The Neumann gap of a polyomino of 24 squares

· · · · A · · ·
· B · C D · · ·
· E F G H I · ·
· J K L M N O P
Q R S T U V · ·
W X · · · · · ·

With ∂ψ/∂n = 0 on the boundary of these 24 unit squares, the continuum −∇² has λ₁ = 0. Bound λ₂. Where does the comparison with a graph lose?

Bounds are rounded outwards (lower ones down, upper ones up). Widths come from the printed bounds.

Let m be the mean of ψ on a square. Over adjacent pairs, Σ(m − m′)² ≤ ∫|∇ψ|², and the variance within the squares is at most ∫|∇ψ|²/π². Adding the variances between and within them gives 1/λ₂ ≤ 1/a + 1/π², where a is the gap of the squares' graph Laplacian.

Dropping DH, EJ, FK, HM, IN, RS, ST, TU, UV and WX leaves a tree. Join every pair of squares by its path. By Cauchy–Schwarz, 24/a is at most the largest total length of the paths through one link.

link | smaller side | sizes | each side's summed distances to it | total length
GL | ABCDEFGHI | 9, 15 | 15, 37 | 9×15 + 15×15 + 9×37 = 693
KL | JKQRSWX | 7, 17 | 14, 40 | 7×17 + 17×14 + 7×40 = 637
LM | MNOPUV | 6, 18 | 9, 46 | 6×18 + 18×9 + 6×46 = 546
JK | JQRWX | 5, 19 | 8, 58 | 5×19 + 19×8 + 5×58 = 537
JR | QRWX | 4, 20 | 4, 77 | 4×20 + 20×4 + 4×77 = 468
MN | NOPV | 4, 20 | 4, 65 | 4×20 + 20×4 + 4×65 = 420
CG | ACD | 3, 21 | 3, 61 | 3×21 + 21×3 + 3×61 = 309
FG | BEF | 3, 21 | 3, 61 | 3×21 + 21×3 + 3×61 = 309
QR | QW | 2, 22 | 1, 98 | 2×22 + 22×1 + 2×98 = 262
NO | OP | 2, 22 | 1, 86 | 2×22 + 22×1 + 2×86 = 238
CD | AD | 2, 22 | 1, 82 | 2×22 + 22×1 + 2×82 = 230
EF | BE | 2, 22 | 1, 82 | 2×22 + 22×1 + 2×82 = 230
GH | HI | 2, 22 | 1, 64 | 2×22 + 22×1 + 2×64 = 194
QW | W | 1, 23 | 0, 120 | 23 + 120 = 143
OP | P | 1, 23 | 0, 108 | 23 + 108 = 131
AD | A | 1, 23 | 0, 104 | 23 + 104 = 127
BE | B | 1, 23 | 0, 104 | 23 + 104 = 127
RX | X | 1, 23 | 0, 100 | 23 + 100 = 123
NV | V | 1, 23 | 0, 88 | 23 + 88 = 111
HI | I | 1, 23 | 0, 86 | 23 + 86 = 109
MU | U | 1, 23 | 0, 72 | 23 + 72 = 95
KS | S | 1, 23 | 0, 70 | 23 + 70 = 93
LT | T | 1, 23 | 0, 60 | 23 + 60 = 83

So a ≥ 8/231 and λ₂ ≥ 0.0345. The full Laplacian has the diagonal (1, 1, 2, 3, 3, 3, 4, 4, 2, 3, 4, 4, 4, 4, 2, 1, 2, 4, 3, 3, 3, 2, 2, 2). With 0.164 taken off it, the pivots are 0.836, 0.836, 1.84, 1.10, 1.64, 2.23, 2.57, 2.05, 1.35, 2.01, 2.36, 2.39, 2.15, 1.91, 1.31, 0.073, 1.84, 1.86, −0.922, 13.5, 4.18, 1.88, 1.15, 0.0071. Only S's is negative, so a > 0.164 and λ₂ ≥ 0.161. From above, try a bilinear ψ with these corner values:

  ·   ·   ·   ·   9   9   ·   ·   ·
  · −10 −10   6   8   9   ·   ·   ·
  · −10  −8   1   6  10  12   ·   ·
  · −11  −8  −2   5  11  15  22  24
−21 −17 −11  −4   4  10  15  22  24
−21 −20 −15  −5   3  10  12   ·   ·
−22 −21 −21   ·   ·   ·   ·   ·   ·

Summed from A to X, ∫|∇ψ|² = (4 + 16 + 156 + 48 + 40 + 360 + 244 + 154 + 82 + 252 + 292 + 352 + 222 + 124 + 294 + 24 + 60 + 256 + 480 + 390 + 256 + 96 + 12 + 136)/6 = 725, ∫ψ² = (2758 + 3256 + 1068 + 2472 + 3100 + 828 + 346 + 2380 + 5224 + 5094 + 1552 + 196 + 2136 + 5914 + 12468 + 19056 + 14070 + 9058 + 2994 + 204 + 1768 + 5016 + 15882 + 13402)/36 = 21707/6 and ∫ψ = −1/4. Without its mean, ψ gives λ₂ ≤ 0.201. On triangles of diameter h, Crouzeix–Raviart elements with Liu's correction, and conforming linear ones, give these lower and upper bounds:

h | edges | lower | upper | width/upper | time
1 | 159 | 0.173 | 0.201 | 14% | 9 ms
1/2 | 606 | 0.180 | 0.192 | 6.3% | 20 ms
1/4 | 2364 | 0.1837 | 0.1878 | 2.2% | 60 ms
1/8 | 9336 | 0.1849 | 0.1865 | 0.86% | 0.5 s (also bounding λ₃ to λ₆)

Test each step on an accurate normalized trial state, of energy 0.1857 (uncertified). Its Σ(m − m′)² is 0.1647, which is 89% of that energy. Its means carry 98.5% of the norm, and their Rayleigh quotient on the graph is 0.167, against a ≈ 0.165. The largest jumps in m are 0.13 at ST, 0.12 at RS, 0.12 at FG and 0.11 at KL.